Weighted cluster bounds for the t–J model on the chain at n = 5/6

Spin-½ electrons move on an infinite one-dimensional lattice, and the operators c are projected so that no site is doubly occupied. The bonds are j–(j+1). Each site has two bonds.

  H = Σ_bonds [−t T_ij + J(S_i·S_j − (1/4) n_i n_j)],

with T_ij = Σ_σ (c†_iσ c_jσ + h.c.), n_i = n_i↑ + n_i↓ and S_i the spin at i. Here t = 1 and J = 1.5. There are n = 5/6 electrons per site, and e is the ground-state energy per site. How well do clusters of 2 to 10 sites bound e from below?

Bounds are rounded outwards (lower ones down, upper ones up), and a tiny safety margin can shift even round values. Unless stated otherwise, gaps and percentages come from the printed numbers.

Single bonds. First write H as a sum of two-site operators h.
  1 per cell: h = −T_12 + 1.5 S_1·S_2 − 0.375 n_1 n_2. With N = 0 to 2 electrons the lowest levels are 0, −1 and −1.5.
A bond holds N = 5/3 on average, and the cheapest mixture has N = 1 and 2, with weights 1/3 and 2/3, so e ≥ 1/3 × (−1) + 2/3 × (−1.5) ≥ −1.3334.

Upper bounds come from trial states. Uncorrelated sites, filled at random, have energy −25/96. A Fermi sea with one fixed spin direction on each site in a quadrupled cell (a net spin of 0.11 per site, densities that differ by up to 0.39 on equivalent sites) gives e ≤ −0.5762. Matrix-product states of bond dimension 16, 40 and 100 give e ≤ −1.0291, −1.0306 and −1.0309. A gap is the distance from a lower bound to −1.0309, relative to the energy −25/96 + 1.0309 ≈ 0.7705 gained over the uncorrelated sites.

Anderson's clusters. Averaging a ground state over the lattice's symmetries keeps its energy and gives equivalent terms equal means. So if a cluster operator h has the same total coefficient, for each type of term, as one cell of H − μ Σ n_i, then e − (5/6)μ = ⟨h⟩, which is at least the lowest level λ of h over all sectors of particle number and Sᶻ. Each bound has its own best μ, and a cluster's means refer to a mixture of the lowest states of h with the right density. The table gives the lower bound on e when each total is shared equally, and when the shares are optimized.
row | sites | bonds | largest sector | equal weights | optimized | gap | seconds
(a) | 0 1 2 | 2 | 6 | −1.1502 | −1.1459 | 15% | <0.1
(b) | 0 1 2 3 | 3 | 12 | −1.1162 | −1.0952 | 8.3% | <0.1
(c) | 0 1 2 3 4 | 4 | 30 | −1.1193 | −1.0865 | 7.2% | <0.1
(d) | 0 1 2 3 4 5 | 5 | 90 | −1.0845 | −1.0633 | 4.2% | 0.2
(e) | 0 1 2 3 4 5 6 | 6 | 210 | −1.0898 | −1.0597 | 3.7% | 0.3
(f) | 0 1 2 3 4 5 6 7 | 7 | 560 | −1.0746 | −1.0503 | 2.5% | 0.5
(g) | 0 1 2 3 4 5 6 7 8 | 8 | 1680 | −1.0697 | −1.0467 | 2.1% | 1
(h) | 0 1 2 3 4 5 6 7 8 9 | 9 | 4200 | −1.0690 | −1.0446 | 1.8% | 6
With equal weights (c) and (e) each lose to some smaller cluster. Optimized, (d) with 6 sites beats every equal-weight row.

Number the sites as listed, from 1. Row (a) has bonds 12 23. Its optimized weights, at μ = 0.13, round to
  h = −(T_12 + T_23)/2 + 1.5(S_1·S_2 + S_2·S_3)/2 − 0.375(n_1 n_2 + n_2 n_3)/2 − 0.25(n_1 + n_3)/2 + 0.12 n_2.
With 0, 1, 2, … electrons the lowest levels are about 0.00, −0.72, −1.253, −1.255. The proved minimum gives e ≥ −1.2551 + 0.13 × 5/6 ≥ −1.1468. A separate certificate, not shown, has less rounded coefficients, and its own minimum over all particle numbers gives −1.1459.

Row (c) has bonds 12 23 34 45. Its optimized weights, at μ = 0.06, round to
  h = −0.21(T_12 + T_45)/2 − 0.79(T_23 + T_34)/2 + 0.43(S_1·S_2 + S_4·S_5)/2 + 1.07(S_2·S_3 + S_3·S_4)/2 − 0.12(n_1 n_2 + n_4 n_5)/2 − 0.255(n_2 n_3 + n_3 n_4)/2 + 0.01(n_1 + n_5)/2 + 0.01(n_2 + n_4)/2 − 0.08 n_3.
The levels are about 0.00, −0.61, −0.97, −1.05, −1.136, −1.137. The proved minimum gives e ≥ −1.1371 + 0.06 × 5/6 = −1.0871. A separate certificate with less rounded coefficients gives −1.0865.

Row (d) has bonds 12 23 34 45 56. Its optimized weights, at μ = −0.13, round to
  h = −0.11(T_12 + T_56)/2 − 0.71(T_23 + T_45)/2 − 0.18 T_34 + 0.36(S_1·S_2 + S_5·S_6)/2 + 0.69(S_2·S_3 + S_4·S_5)/2 + 0.45 S_3·S_4 + 0.42(n_1 n_2 + n_5 n_6)/2 − 0.915(n_2 n_3 + n_4 n_5)/2 + 0.12 n_3 n_4 − 0.36(n_1 + n_6)/2 + 0.15(n_2 + n_5)/2 + 0.34(n_3 + n_4)/2.
The levels are about 0.00, −0.33, −0.64, −0.84, −0.953, −0.955, −0.955. The proved minimum gives e ≥ −0.9551 − 0.13 × 5/6 ≥ −1.0635. A separate certificate with less rounded coefficients gives −1.0633.

Row (g) has bonds 12 23 34 45 56 67 78 89. In its certificate, at μ = −0.2, h is the sum over rows of the coefficient times the average of the operators.
operators | equal share | mean at equal shares (uncertified) | optimized coefficient, rounded
T_ij, total −1:
  T_12, T_89 | 1/4 | 0.30 | −0.09
  T_23, T_78 | 1/4 | 0.32 | −0.2
  T_34, T_67 | 1/4 | 0.33 | −0.32
  T_45, T_56 | 1/4 | 0.30 | −0.39
S_i·S_j, total 1.5:
  S_1·S_2, S_8·S_9 | 1/4 | −0.46 | 0.1
  S_2·S_3, S_7·S_8 | 1/4 | −0.25 | 0.29
  S_3·S_4, S_6·S_7 | 1/4 | −0.33 | 0.49
  S_4·S_5, S_5·S_6 | 1/4 | −0.31 | 0.62
n_i n_j, total −0.375:
  n_1 n_2, n_8 n_9 | 1/4 | 0.70 | −0.02
  n_2 n_3, n_7 n_8 | 1/4 | 0.66 | −0.045
  n_3 n_4, n_6 n_7 | 1/4 | 0.65 | −0.14
  n_4 n_5, n_5 n_6 | 1/4 | 0.67 | −0.17
n_i, total 0.2:
  n_1, n_9 | 2/9 | 0.84 | −0.01
  n_2, n_8 | 2/9 | 0.86 | −0.02
  n_3, n_7 | 2/9 | 0.80 | 0.04
  n_4, n_6 | 2/9 | 0.84 | 0.12
  n_5 | 1/9 | 0.83 | 0.07
The levels are about 0.00, −0.27, −0.50, −0.65, −0.77, −0.83, −0.872, −0.881, −0.880, −0.852. The proved minimum gives e ≥ −0.8810 − 0.2 × 5/6 ≥ −1.0477. A separate certificate with less rounded coefficients gives −1.0467. Equal weights let ⟨S_2·S_3⟩ exceed ⟨S_1·S_2⟩ by 0.21, and the optimum brings both to about −0.32.

Reweighting (g) gains 0.0230, or 59% of its gap at equal weights. By the unrounded bounds of separate runs, reweighting only S_i·S_j gives 33% of that gain, only n_i gives 7%, only n_i n_j gives 1% and only T_ij gives 1%. Reweighting all but S_i·S_j gives 15%, all but n_i gives over 99%, all but n_i n_j gives over 99% and all but T_ij gives 90%.

The gap 0.0158 of (g) splits among the terms of H by the difference of their uncertified means:
term | coefficient per site | mean in the bound | in the best trial state | part of the gap
T_ij | −1 | 0.31176 | 0.30640 | 0.0054
S_i·S_j | 1.5 | −0.32236 | −0.31512 | 0.0109
n_i n_j | −0.375 | 0.67038 | 0.67169 | −0.0005

Result: −1.0446 ≤ e ≤ −1.0309, a gap of 1.8%. The lower bound comes from row (h), by a separate certificate that is not shown. The best mean-field energy found, −0.5762, is too high by 0.4547 to 0.4684.